Ground-state bootstrap of a soft mode with two components

On the whole of ℝ², with ħ = 1, H = ½(p_x² + p_y²) + V and
  V = 0.25(x² + y²) − 0.5(x² + y²)² + x²y² + 0.25(x² + y²)³ − 2x.
Bound the ground energy E₀ on both sides.

Bounds, including derived ones, are rounded outwards (lower ones down, upper ones up). Widths, growth factors and percentages come from the printed numbers, and keep two significant digits.

Expanded, V = 0.25x⁶ + 0.75x⁴y² + 0.75x²y⁴ + 0.25y⁶ − 0.5x⁴ − 0.5y⁴ + 0.25x² + 0.25y² − 2x. The ground state is invariant under y → −y. The partial derivatives of V are
  V_x = 1.5x⁵ + 3x³y² + 1.5xy⁴ − 2x³ + 0.5x − 2
  V_y = 1.5x⁴y + 3x²y³ + 1.5y⁵ − 2y³ + 0.5y
Stationarity, ⟨[H, O]⟩ = 0, gives
  O = xp_x: ⟨p_x²⟩ = 1.5⟨x⁶⟩ + 3⟨x⁴y²⟩ + 1.5⟨x²y⁴⟩ − 2⟨x⁴⟩ + 0.5⟨x²⟩ − 2⟨x⟩
  O = yp_y: ⟨p_y²⟩ = 1.5⟨x⁴y²⟩ + 3⟨x²y⁴⟩ + 1.5⟨y⁶⟩ − 2⟨y⁴⟩ + 0.5⟨y²⟩
  O = p_x: 1.5⟨x⁵⟩ + 3⟨x³y²⟩ + 1.5⟨xy⁴⟩ − 2⟨x³⟩ + 0.5⟨x⟩ − 2 = 0
So E₀ = ⟨ε⟩, with ε = x⁶ + 3x⁴y² + 3x²y⁴ + y⁶ − 1.5x⁴ − 1.5y⁴ + 0.5x² + 0.5y² − 3x.

Every state has ⟨O†O⟩ ≥ 0, and the ground state also has ⟨O†[H, O]⟩ ≥ 0, as O cannot lower its energy. For O = ∂_x + W, with a polynomial W, these are ⟨P⟩ ≥ 0 and ⟨N⟩ ≥ 0, where
  P = xV_x + W² − W_x, N = ½V_xx − 2WV_x + 0.5|∇W|², and likewise in the other variables.

From below:
  O = ∂_x − 1.2 + 0.6x + 0.1x² − 0.1y² + 0.4x³ + 0.9xy²: P₁ = 1.66x⁶ + 3.72x⁴y² + 2.31x²y⁴ + 0.08x⁵ + 0.1x³y² − 0.18xy⁴ − 1.51x⁴ + 1.06x²y² + 0.01y⁴ − 0.84x³ − 2.28xy² − 0.58x² − 0.66y² − 3.64x + 0.84
  O = ∂_y + y + 0.7xy + 0.2x²y + 0.1y³: P₂ = 1.54x⁴y² + 3.04x²y⁴ + 1.51y⁶ + 0.28x³y² + 0.14xy⁴ + 0.89x²y² − 1.8y⁴ + 1.4xy² − 0.2x² + 1.2y² − 0.7x − 1
  ε − 0.51P₁ − 0.47P₂ − 0.02V_x = 0.1534x⁶ + 0.379x⁴y² + 0.3931x²y⁴ + 0.2903y⁶ − 0.0708x⁵ − 0.2426x³y² − 0.004xy⁴ − 0.7299x⁴ − 0.9589x²y² − 0.6591y⁴ + 0.4684x³ + 0.5048xy² + 0.8898x² + 0.2726y² − 0.8246x + 0.0816
This equals −0.11 + Σ vᵀGv, where the positive pivots of G's Gaussian elimination show that it is a sum of squares:
  v = (xy², x³, y², x², x, 1), G = [0.3931, 0.1895, −0.189, −0.0303, −0.556, 0.237; 0.1895, 0.1534, −0.091, −0.0354, −0.373, 0.159; −0.189, −0.091, 0.0989, 0.01305, 0.2674, −0.1162; −0.0303, −0.0354, 0.01305, 0.0161, 0.0752, −0.0393; −0.556, −0.373, 0.2674, 0.0752, 0.9684, −0.4123; 0.237, 0.159, −0.1162, −0.0393, −0.4123, 0.1916], pivots ≈ 0.39, 0.062, 0.0080, 0.0065, 0.0032, 0.0042
  v = (y³, xy, y), G = [0.2903, 0.187, −0.379; 0.187, 0.127, −0.252; −0.379, −0.252, 0.505], pivots ≈ 0.29, 0.0065, 7.5×10⁻⁴
Hence E₀ ≥ −0.11.

From above:
  O = ∂_x + 2.9x − 0.1y²: N₃ = 0.3x⁵y² + 0.6x³y⁴ + 0.3xy⁶ − 8.7x⁶ − 17.4x⁴y² − 8.7x²y⁴ − 0.4x³y² + 15.35x⁴ + 4.5x²y² + 0.75y⁴ + 0.1xy² − 5.9x² − 0.38y² + 11.6x + 4.455
  O = ∂_y + 2.8y + 0.1xy: N₄ = −0.3x⁵y² − 0.6x³y⁴ − 0.3xy⁶ − 8.4x⁴y² − 16.8x²y⁴ − 8.4y⁶ + 0.4xy⁴ + 0.75x⁴ + 4.5x²y² + 14.95y⁴ − 0.1xy² + 0.005x² − 5.795y² + 0.28x + 4.17
  −ε − 0.2N₃ − 0.2N₄ − 0.6V_x = 0.74x⁶ + 2.16x⁴y² + 2.1x²y⁴ + 0.68y⁶ − 0.9x⁵ − 1.72x³y² − 0.98xy⁴ − 1.72x⁴ − 1.8x²y² − 1.64y⁴ + 1.2x³ + 0.679x² + 0.735y² + 0.324x − 0.525
This equals −1.7 + Σ vᵀGv:
  v = (xy², x³, y², x², x, 1), G = [2.1, 1.08, −0.49, −0.758, −1.61, 0.241; 1.08, 0.74, −0.102, −0.45, −1.21, 0.119; −0.49, −0.102, 1.1, 0.71, −0.241, −1.0325; −0.758, −0.45, 0.71, 0.7, 0.481, −0.746; −1.61, −1.21, −0.241, 0.481, 2.171, 0.162; 0.241, 0.119, −1.0325, −0.746, 0.162, 1.175], pivots ≈ 2.1, 0.18, 0.86, 0.015, 0.014, 0.035
  v = (y³, y), G = [0.68, −1.37; −1.37, 2.8], pivots ≈ 0.68, 0.040
Hence E₀ ≤ 1.7.

Give weight 1 to x and y and weight 3 to each momentum. Both conditions, for all O up to a total weight, and stationarity, for products of two such O, form a semidefinite program in the moments. Its least and greatest ⟨H⟩ bound E₀, and its duals are checked exactly. The width between the bounds is relative to the zero-point energy, E₀ − min V ≈ 2.43.

constraints | free moments | lower | upper | width | seconds
⟨V⟩ with position moments only | 15 | −2.4002 | none | — | 0.02
weight 3, without ⟨O†[H, O]⟩ ≥ 0 | 14 | −0.08 | none | — | 0.02
weight 3 (12 operators) | 19 | −0.08 | 0.87 | 0.39 | 0.05
weight 4 (21 operators) | 34 | 0.009 | 0.057 | 0.020 | 0.1
weight 5 (33 operators) | 52 | 0.02458 | 0.0276 | 0.0012 | 0.2
weight 6 (51 operators) | 70 | 0.024978 | 0.025081 | 4.2×10⁻⁵ | 0.8
weight 7 (75 operators) | 97 | 0.02499741 | 0.02499779 | 1.6×10⁻⁷ | 2

Trial states give E₀ ≤ 0.087 (Hartree product) and E₀ ≤ 0.02499751 (44 oscillator states a variable). The bootstrap's upper bound passes the first at weight 4.

With constraints left out at weight 5, each bound's distance from the opposite end of the best interval, [0.02499741, 0.02499751], grows by the factor in brackets:

restriction | lower | upper
momenta appear in no product | 0.0161 (×21) | 0.64 (×240)
⟨O†O⟩ only without momenta | −0.47 (×1200) | 0.21 (×71)
⟨O†[H, O]⟩ ≥ 0 only to weight 4, stationarity kept | 0.0234 (×3.8) | 0.0316 (×2.5)
⟨O†O⟩ only to weight 4 | 0.0182 (×16) | 0.049 (×9.2)
no O of weight 5 acts on x | 0.0192 (×14) | 0.043 (×6.9)

The same constraints bound other means. The further columns are uncertified.

mean of | certified at weight 5 | a loose optimum at weight 3, without ⟨O†[H, O]⟩ ≥ 0 | Hartree product state
x | [0.8052, 0.8074] | 0.78 | 0.80
x² | [0.8828, 0.8855] | 0.85 | 0.87
y² | [0.2817, 0.2834] | 0.30 | 0.25
x²y² | [0.20165, 0.20263] | 0.21 | 0.22
x⁴ | [1.3638, 1.3684] | 1.41 | 1.31
p_x² | [1.2081, 1.2121] | 1.09 | 1.22

The variance of y is at least 0.281, so the dipole sum rule makes its polarizability at least 4 × 0.281² ≥ 0.315. A Gaussian with variances 0.19 and 0.25, centred at (0.8, 0), gives E₀ ≤ 0.163, above the best upper bound by 5.7% of the zero-point energy. The harmonic approximation min V + ½Σω, with min V ≈ −2.400 and ω ≈ 2.23, 3.54, gives 0.485, which is provably too high.